A local average in the hard-core lattice gas on the trilayer square lattice with two types of bond

The infinite trilayer square lattice has sites A, B and C in each cell (x,y). With a bare letter meaning cell 0, the bonds of type 1 are the translates of A–A(1,0), A–A(0,1), A–B, B–C, C–C(1,0) and C–C(0,1); those of type 2 are the translates of B–B(1,0) and B–B(0,1). Each site holds n = 0 or 1 particles. The Boltzmann weight has a factor (1 − nᵢnⱼ) for each bond of type 1, 2^(nᵢnⱼ) for each bond of type 2 and (1/4)^nᵢ for each site. Bound ⟨nᵢ⟩ on site A, averaged over the lattice's symmetries, in any periodic Gibbs state.

Bounds are rounded outwards (lower ones down, upper ones up), and the gaps between them come from the printed numbers.

Averaging over lattice symmetries keeps a state Gibbs. In a Gibbs state any finite set of free sites has Boltzmann probabilities given its boundary (the Dobrushin–Lanford–Ruelle equations), but the boundary's distribution is unknown. So any quantity's average lies between its least and greatest conditional mean, and terms that average to zero by symmetry may be added to it first. The tables give these conditional means, with one boundary state for each distinct row of means, and in each ⟨X⟩ is the wanted average. Boundary states that break an exclusion, or leave the free sites no allowed state, cannot occur and are left out.

Let site 0 = A be free, with the boundary 1 = A(1,0), 2 = A(−1,0), 3 = A(0,1), 4 = A(0,−1), 5 = B. Take X = n₀ and Y = (n₁ + n₂ + n₃ + n₄)/4. By symmetry ⟨X⟩ = ⟨Y⟩.
boundary | odds 0:1 | X | Y | X − (X − Y) | X − (1/6)(X − Y)
00000 | 4:1 | 1/5 | 0 | 0 | 1/6
00001 | 1:0 | 0 | 0 | 0 | 0
00010 | 1:0 | 0 | 1/4 | 0.250 | 0.042
00110 | 1:0 | 0 | 1/2 | 0.500 | 0.083
01110 | 1:0 | 0 | 3/4 | 0.750 | 0.125
11110 | 1:0 | 0 | 1 | 1.000 | 1/6
X − (X − Y) is least at 00000 and 00001, so ⟨X⟩ ≥ 0. X − (1/6)(X − Y) is greatest at 00000 and 11110, so ⟨X⟩ ≤ 1/6.

Let sites 0 = A and 1 = A(0,1) be free, with the boundary 2 = A(1,0), 3 = A(−1,0), 4 = A(0,−1), 5 = B, 6 = A(1,1), 7 = A(−1,1), 8 = A(0,2), 9 = B(0,1). Take X = (n₀ + n₁)/2, Y = (n₂ + n₃ + n₆ + n₇)/4, V = (n₀n₈ + n₁n₄)/2 and W = (n₂n₃ + n₆n₇)/2. By symmetry ⟨X⟩ = ⟨Y⟩ and ⟨V⟩ = ⟨W⟩.
boundary | odds 00:01:10 | X | Y | V | W | X − (X − Y) | X − (2/11)(X − Y) + (1/10)(V − W)
00000000 | 4:1:1 | 1/6 | 0 | 0 | 0 | 0 | 0.136
00000001 | 4:0:1 | 1/10 | 0 | 0 | 0 | 0 | 0.082
00000010 | 4:0:1 | 1/10 | 0 | 1/10 | 0 | 0 | 0.092
00000100 | 4:0:1 | 1/10 | 1/4 | 0 | 0 | 0.250 | 0.127
00000110 | 4:0:1 | 1/10 | 1/4 | 1/10 | 0 | 0.250 | 151/1100
00001100 | 4:0:1 | 1/10 | 1/2 | 0 | 1/2 | 0.500 | 0.123
00001110 | 4:0:1 | 1/10 | 1/2 | 1/10 | 1/2 | 0.500 | 0.133
00010001 | 1:0:0 | 0 | 0 | 0 | 0 | 0 | 0
00010100 | 1:0:0 | 0 | 1/4 | 0 | 0 | 0.250 | 0.045
00011100 | 1:0:0 | 0 | 1/2 | 0 | 1/2 | 0.500 | 0.041
01001000 | 1:0:0 | 0 | 1/2 | 0 | 0 | 0.500 | 0.091
X − (X − Y) is least at 00000000, 00000001 and two other rows, so ⟨X⟩ ≥ 0. X − (2/11)(X − Y) + (1/10)(V − W) is greatest at 00000110, so ⟨X⟩ ≤ 151/1100.

Using every such identity gives a linear program for the boundary states' probabilities. Each row below adds one set of free sites, which replaces any that it contains. Gaps are relative to |⟨nᵢ⟩|, which is 0.0924 at the last row's midpoint.
region added | unknowns | ⟨nᵢ⟩ ≥ | ⟨nᵢ⟩ ≤ | gap | time
each single site | 30 | 0.055 | 0.167 | 121% | 0.02 s
A, A(0,1) | 70 | 0.055 | 0.109 | 58% | 0.02 s
A, B | 94 | 0.078 | 0.098 | 22% | 0.03 s
B, B(0,1) | 222 | 0.083 | 0.096 | 14% | 0.1 s
A, A(1,0), A(0,1) | 482 | 0.0875 | 0.0953 | 8.4% | 0.3 s
A, A(0,1), A(0,2) | 750 | 0.0886 | 0.0953 | 7.3% | 0.9 s
A, A(1,0), A(0,1), A(1,1) | 627 | 0.0886 | 0.0953 | 7.3% | 0.4 s
A(1,−1), A, A(1,0), A(2,0), A(1,1) | 1,595 | 0.0892 | 0.0952 | 6.5% | 3 s
A(1,−1), A, A(1,0), B(1,0), A(2,0), A(1,1) | 1,553 | 0.0895 | 0.0952 | 6.2% | 4 s

In row 4, the range is [0.000, 0.201] from one region and its own symmetries alone, [0.071, 0.146] with identities between single sites and [0.080, 0.099] with those between pairs. With the weight 2^(nᵢnⱼ) changed to w^(nᵢnⱼ), row 4 gives [0.098, 0.111] at w = 5/4, [0.095, 0.107] at w = 3/2, [0.022, 0.032] at w = 3 and [0.002, 0.003] at w = 5.